A lower bound worked in full for silylacetylene (H₃SiCCH), (4e, 4o)

The model geometry is C3v, with these bond lengths in Å: C1–C2 1.22; Si–C2 1.83; C1–H1 1.07; Si–H2, Si–H3, Si–H4 1.49. Angles: C2–C1–H1 180°, C1–C2–Si 180°, H2–Si–C2 110°. H is the Coulomb Hamiltonian of 4 electrons in the 4 natural orbitals of a ¹A′ CASSCF/cc-pVDZ solution, with 13 inner orbitals (11 a′, 2 a″) kept full.

Orbitals (Cs labels; main atomic weights):
1 (a′), 2 (a″): π(C1–C2); C2 2p 50%, C1 2p 49%
3 (a′), 4 (a″): π*(C1–C2); C1 2p 51%, C2 2p 48%

With E_pq = Σ_σ a†_pσ a_qσ, and leaving out the constant energy of the nuclei and inner orbitals, H = Σ h_pq E_pq + ½ Σ (pq|rs)(E_pq E_rs − δ_qr E_ps). The integrals below, rounded to whole millihartrees (mEh), define this finite model, whose lower bounds say nothing about the continuum. Those not related to them by permutation symmetry are zero.
h₁₁ = −1719, h₂₂ = −1719, h₃₃ = −1397, h₄₄ = −1397, h₁₃ = 6, h₂₄ = −6
(11|11) = 470, (22|22) = 470, (33|33) = 512, (44|44) = 512, (11|22) = 432, (11|33) = 478, (11|44) = 443, (22|33) = 443, (22|44) = 478, (33|44) = 472
(12|12) = 19, (13|13) = 137, (14|14) = 14, (23|23) = 14, (24|24) = 137, (34|34) = 20
(11|13) = −2, (11|24) = 2, (12|34) = −17, (13|22) = −2, (13|24) = −110, (13|33) = −9, (13|44) = −7, (14|23) = −14, (14|34) = −1, (22|24) = 2, (23|34) = 1, (24|33) = 7, (24|44) = 9

Enclose its lowest singlet energy E by a trial state and a certificate short enough to check.

Energy bounds are rounded outwards (lower ones down, upper ones up), and floors on eigenvalues and the certificate's constant are rounded down. Gaps come from the printed energies.

The determinant Φ with occupations |2200⟩ has E₀ = 2h₁₁ + 2h₂₂ + (11|11) + (22|22) + 4(11|22) − 2(12|12) = −4246. These orthogonal functions have its spin:
E₃₁E₄₂Φ, with squared norm 4 and coupling to Φ 4(13|24) − 2(14|23) = −412
E₃₁²Φ/2, with coupling to Φ (13|13) = 137, lies −2h₁₁ + 2h₃₃ − (11|11) + (33|33) − 4(11|22) + 4(22|33) + 2(12|12) − 2(23|23) = 740 above it
E₄₂²Φ/2, with coupling to Φ (24|24) = 137
E₃₁²E₄₂²Φ/4, with coupling to Φ 0
On Φ and these, H − E₀ has the lower triangle [0; −412, 4002; 137, −406, 740; 137, −406, 0, 740; 0, −412, 137, 137, 1530]. The coefficients 1, 0.07, −0.14, −0.14, 0.04 give E ≤ −4246 − 72.795/1.0604 ≤ −4314.64. Full CI, which is numerically exact, gives E ≤ −4316.905, so the correlation energy E₀ − E is 70.905 mEh.

On 4 electrons, H is a sum over pairs of K = (h + h′)/3 + v, where h and h′ act on the pair's two electrons and v is their repulsion. A singlet has on average 3 singlet and 3 triplet pairs. Each costs at least K's lowest eigenvalue for its spin (the D condition). The normalized pair 11 has 2×(−1719)/3 + 470 = −676.0, and 12 has (−1719 − 1719)/3 + 432 ± 19. Here are K's blocks, as rounded lower triangles, each with a floor on its eigenvalues that was proved by exact elimination.
Singlet 11, 13, 22, 24, 33, 44: [−676.0; 0, −423.7; 19.0, 0, −676.0; 0, −31.0, 0, −423.7; 137.0, −9.9, 14.0, 1.4, −419.3; 14.0, −1.4, 137.0, 9.9, 20.0, −419.3] ≥ −744.7
Singlet 12, 14, 23, 34: [−695.0; 0, −581.7; 0, −127.0, −581.7; −124.0, −6.0, 6.0, −439.3] ≥ −745.3
Triplet 12, 14, 23, 34: [−733.0; 0, −609.7; 0, 93.0, −609.7; −96.0, −4.0, −4.0, −479.3] ≥ −765.3
Triplet 13, 24: [−697.7; −3.0, −697.7] ≥ −700.7
So E ≥ −3×745.3 − 3×765.3 = −4531.8, a gap of 303% of the correlation energy.

Holes give the Q condition. The full shell has the Fock elements F₁₁ = −1719 + 470 + 2×432 − 19 + 2×478 − 137 + 2×443 − 14 = 1287, F₂₂ = −1719 + 470 + 2×432 − 19 + 2×443 − 14 + 2×478 − 137 = 1287, F₃₃ = −1397 + 512 + 2×478 − 137 + 2×443 − 14 + 2×472 − 20 = 1730, F₄₄ = −1397 + 512 + 2×443 − 14 + 2×478 − 137 + 2×472 − 20 = 1730, F₁₃ = −22 and F₂₄ = 22, and the energy tr(h + F) = −198. Its 4 holes have −F for h and the same repulsion, and form 3 singlet and 3 triplet pairs.
Singlet 11, 13, 22, 24, 33, 44: [−388.0; 7.5, −390.7; 19.0, 0, −388.0; 0, −31.0, −7.5, −390.7; 137.0, −2.4, 14.0, 1.4, −641.3; 14.0, −1.4, 137.0, 2.4, 20.0, −641.3] ≥ −711.2
Singlet 12, 14, 23, 34: [−407.0; −5.3, −548.7; 5.3, −127.0, −548.7; −124.0, −0.7, 0.7, −661.3] ≥ −711.9
Triplet 12, 14, 23, 34: [−445.0; −5.3, −576.7; −5.3, 93.0, −576.7; −96.0, 1.3, 1.3, −701.3] ≥ −733.4
Triplet 13, 24: [−664.7; −3.0, −664.7] ≥ −667.7
So E ≥ −198 − 3×711.9 − 3×733.4 = −4533.9, a gap of 306%.

Subtracting squares first does better. Let γ_pq = ⟨E_pq⟩ and Γ_pq,rs = Σ_στ ⟨a†_pσ a†_qτ a_sτ a_rσ⟩ = Γ_qp,sr = Γ_rs,pq in a real state, so that ⟨H⟩ = Σ h_pq γ_pq + ½ Σ (pr|qs) Γ_pq,rs. ‖B‖² is ⟨B†B⟩ summed over any spin components, P†_pq = a†_p↑a†_q↓ + a†_q↑a†_p↓ (one term if p = q), and σ_pq = a†_p σ a_q with Pauli's matrices.
s₁ = ‖E₂₄ − E₁₃ + 0.3E₄₂ − 0.3E₃₁‖² = 0.09γ₁₁ + 0.09γ₂₂ + γ₃₃ + γ₄₄ + 1.09Γ₁₃,₃₁ + 1.09Γ₂₄,₄₂ + 0.6Γ₁₁,₃₃ − 1.2Γ₁₂,₃₄ − 2.18Γ₁₄,₃₂ + 0.6Γ₂₂,₄₄
s₂ = ‖P†₁₁ + P†₂₂ + 0.17P†₃₃ + 0.17P†₄₄‖² = 2.0578 − γ₁₁ − γ₂₂ − 0.0289γ₃₃ − 0.0289γ₄₄ + 0.5Γ₁₁,₁₁ + 0.5Γ₂₂,₂₂ + 0.01445Γ₃₃,₃₃ + 0.01445Γ₄₄,₄₄ + Γ₁₁,₂₂ + 0.17Γ₁₁,₃₃ + 0.17Γ₁₁,₄₄ + 0.17Γ₂₂,₃₃ + 0.17Γ₂₂,₄₄ + 0.0289Γ₃₃,₄₄
s₃ = ‖E₁₃ + E₂₄ − 0.03E₃₁ − 0.03E₄₂‖² = 0.0009γ₁₁ + 0.0009γ₂₂ + γ₃₃ + γ₄₄ + 1.0009Γ₁₃,₃₁ + 1.0009Γ₂₄,₄₂ − 0.06Γ₁₁,₃₃ − 0.12Γ₁₂,₃₄ + 2.0018Γ₁₄,₃₂ − 0.06Γ₂₂,₄₄
s₄ = ‖σ₂₄ − σ₁₃ + 0.21σ₃₁ − 0.21σ₄₂‖² = 0.1323γ₁₁ + 0.1323γ₂₂ + 3γ₃₃ + 3γ₄₄ − 2.0882Γ₁₃,₁₃ − 1.0441Γ₁₃,₃₁ − 2.0882Γ₂₄,₂₄ − 1.0441Γ₂₄,₄₂ + 1.26Γ₁₁,₃₃ − 0.84Γ₁₂,₃₄ − 1.68Γ₁₂,₄₃ + 4.1764Γ₁₄,₂₃ + 2.0882Γ₁₄,₃₂ + 1.26Γ₂₂,₄₄
s₅ = ‖E₁₄ − E₂₃‖² = γ₃₃ + γ₄₄ + Γ₁₄,₄₁ + Γ₂₃,₃₂ − 2Γ₁₃,₄₂
s₆ = ‖E₂₁ − E₁₂ + 0.94E₃₄ − 0.94E₄₃‖² = γ₁₁ + γ₂₂ + 0.8836γ₃₃ + 0.8836γ₄₄ + 2Γ₁₂,₂₁ + 1.7672Γ₃₄,₄₃ − 2Γ₁₁,₂₂ + 3.76Γ₁₃,₂₄ − 3.76Γ₁₄,₂₃ − 1.7672Γ₃₃,₄₄
s₇ = ‖E₁₂ + E₂₁ − 0.95E₃₄ − 0.95E₄₃‖² = γ₁₁ + γ₂₂ + 0.9025γ₃₃ + 0.9025γ₄₄ + 2Γ₁₂,₂₁ + 1.805Γ₃₄,₄₃ + 2Γ₁₁,₂₂ − 3.8Γ₁₃,₂₄ − 3.8Γ₁₄,₂₃ + 1.805Γ₃₃,₄₄
s₈ = ‖P†₁₁ − P†₂₂ + 0.13P†₃₃ − 0.13P†₄₄‖² = 2.0338 − γ₁₁ − γ₂₂ − 0.0169γ₃₃ − 0.0169γ₄₄ + 0.5Γ₁₁,₁₁ + 0.5Γ₂₂,₂₂ + 0.00845Γ₃₃,₃₃ + 0.00845Γ₄₄,₄₄ − Γ₁₁,₂₂ + 0.13Γ₁₁,₃₃ − 0.13Γ₁₁,₄₄ − 0.13Γ₂₂,₃₃ + 0.13Γ₂₂,₄₄ − 0.0169Γ₃₃,₄₄

In ⟨H⟩ − 164.2s₁ − 50s₂ − 54.4s₃ − 13.8s₄ − 43.5s₅ − 16s₆ − 8s₇ − 16s₈, these coefficients change:
constant: −2.0578×50 − 2.0338×16 ≥ −135.44
γ₁₁: −1719 − 0.09×164.2 + 50 − 0.0009×54.4 − 0.1323×13.8 − 16 − 8 + 16 ≈ −1693.65
γ₂₂: −1719 − 0.09×164.2 + 50 − 0.0009×54.4 − 0.1323×13.8 − 16 − 8 + 16 ≈ −1693.65
γ₃₃: −1397 − 164.2 + 0.0289×50 − 54.4 − 3×13.8 − 43.5 − 0.8836×16 − 0.9025×8 + 0.0169×16 ≈ −1720.14
γ₄₄: −1397 − 164.2 + 0.0289×50 − 54.4 − 3×13.8 − 43.5 − 0.8836×16 − 0.9025×8 + 0.0169×16 ≈ −1720.14
Γ₁₁,₁₁: 235 − 0.5×50 − 0.5×16 = 202
Γ₁₂,₂₁: 19 − 2×16 − 2×8 = −29
Γ₁₃,₁₃: 478 + 2.0882×13.8 ≈ 506.82
Γ₁₃,₃₁: 137 − 1.09×164.2 − 1.0009×54.4 + 1.0441×13.8 ≈ −82.02
Γ₁₄,₄₁: 14 − 43.5 = −29.5
Γ₂₂,₂₂: 235 − 0.5×50 − 0.5×16 = 202
Γ₂₃,₃₂: 14 − 43.5 = −29.5
Γ₂₄,₂₄: 478 + 2.0882×13.8 ≈ 506.82
Γ₂₄,₄₂: 137 − 1.09×164.2 − 1.0009×54.4 + 1.0441×13.8 ≈ −82.02
Γ₃₃,₃₃: 256 − 0.01445×50 − 0.00845×16 ≈ 255.14
Γ₃₄,₄₃: 20 − 1.7672×16 − 1.805×8 ≈ −22.72
Γ₄₄,₄₄: 256 − 0.01445×50 − 0.00845×16 ≈ 255.14
Γ₁₁,₂₂: 19 − 50 + 2×16 − 2×8 + 16 = 1
Γ₁₁,₃₃: 137 − 0.6×164.2 − 0.17×50 + 0.06×54.4 − 1.26×13.8 − 0.13×16 ≈ 13.78
Γ₁₁,₄₄: 14 − 0.17×50 + 0.13×16 = 7.58
Γ₁₂,₃₄: −220 + 1.2×164.2 + 0.12×54.4 + 0.84×13.8 = −4.84
Γ₁₂,₄₃: −28 + 1.68×13.8 ≈ −4.82
Γ₁₃,₂₄: −34 − 3.76×16 + 3.8×8 = −63.76
Γ₁₃,₄₂: −28 + 2×43.5 = 59
Γ₁₄,₂₃: −34 − 4.1764×13.8 + 3.76×16 + 3.8×8 ≈ −1.07
Γ₁₄,₃₂: −220 + 2.18×164.2 − 2.0018×54.4 − 2.0882×13.8 ≈ 0.24
Γ₂₂,₃₃: 14 − 0.17×50 + 0.13×16 = 7.58
Γ₂₂,₄₄: 137 − 0.6×164.2 − 0.17×50 + 0.06×54.4 − 1.26×13.8 − 0.13×16 ≈ 13.78
Γ₃₃,₄₄: 20 − 0.0289×50 + 1.7672×16 − 1.805×8 + 0.0169×16 ≈ 32.66
Sharing each, unrounded, among its equal moments gives new integrals, and a new K.
Singlet 11, 13, 22, 24, 33, 44: [−725.10; 0, −713.13; 1.00, 0, −725.10; 0, −2.38, 0, −713.13; 13.78, −9.90, 7.58, 1.41, −636.48; 7.58, −1.41, 13.78, 9.90, 32.66, −636.48] ≥ −728.01
Singlet 12, 14, 23, 34: [−726.10; 0, −724.43; 0, −0.42, −724.43; −4.83, −6.00, 6.00, −697.48] ≥ −727.99
Triplet 12, 14, 23, 34: [−668.10; 0, −665.43; 0, −0.66, −665.43; −0.01, −4.00, −4.00, −652.05] ≥ −668.11
Triplet 13, 24: [−549.10; −61.38, −549.10] ≥ −610.48
So E ≥ −135.44 − 3×728.01 − 3×668.11 = −4323.80, a gap of 9.7%, and with the short trial state −4323.80 ≤ E ≤ −4314.64.

What each square buys, with the weights optimized afresh each time:
square | E ≥ with those up to it | E ≥ with all but it
s₁ | −4357.6 | −4512.1
s₂ | −4331.2 | −4351.9
s₃ | −4330.3 | −4328.0
s₄ | −4329.4 | −4328.1
s₅ | −4325.9 | −4327.2
s₆ | −4323.9 | −4325.7
s₇ | −4323.1 | −4323.9
s₈ | −4321.8 | −4323.1

A semidefinite program over all squares of aa, a†a† and a†a (DQG) certifies −4319.26 (a gap of 3.3%, in 0.06 s). Adding T1 and T2′, the sums of two squares of cubic operators whose three-electron terms cancel, gives −4317.598 (a gap of 0.98%, in 0.2 s).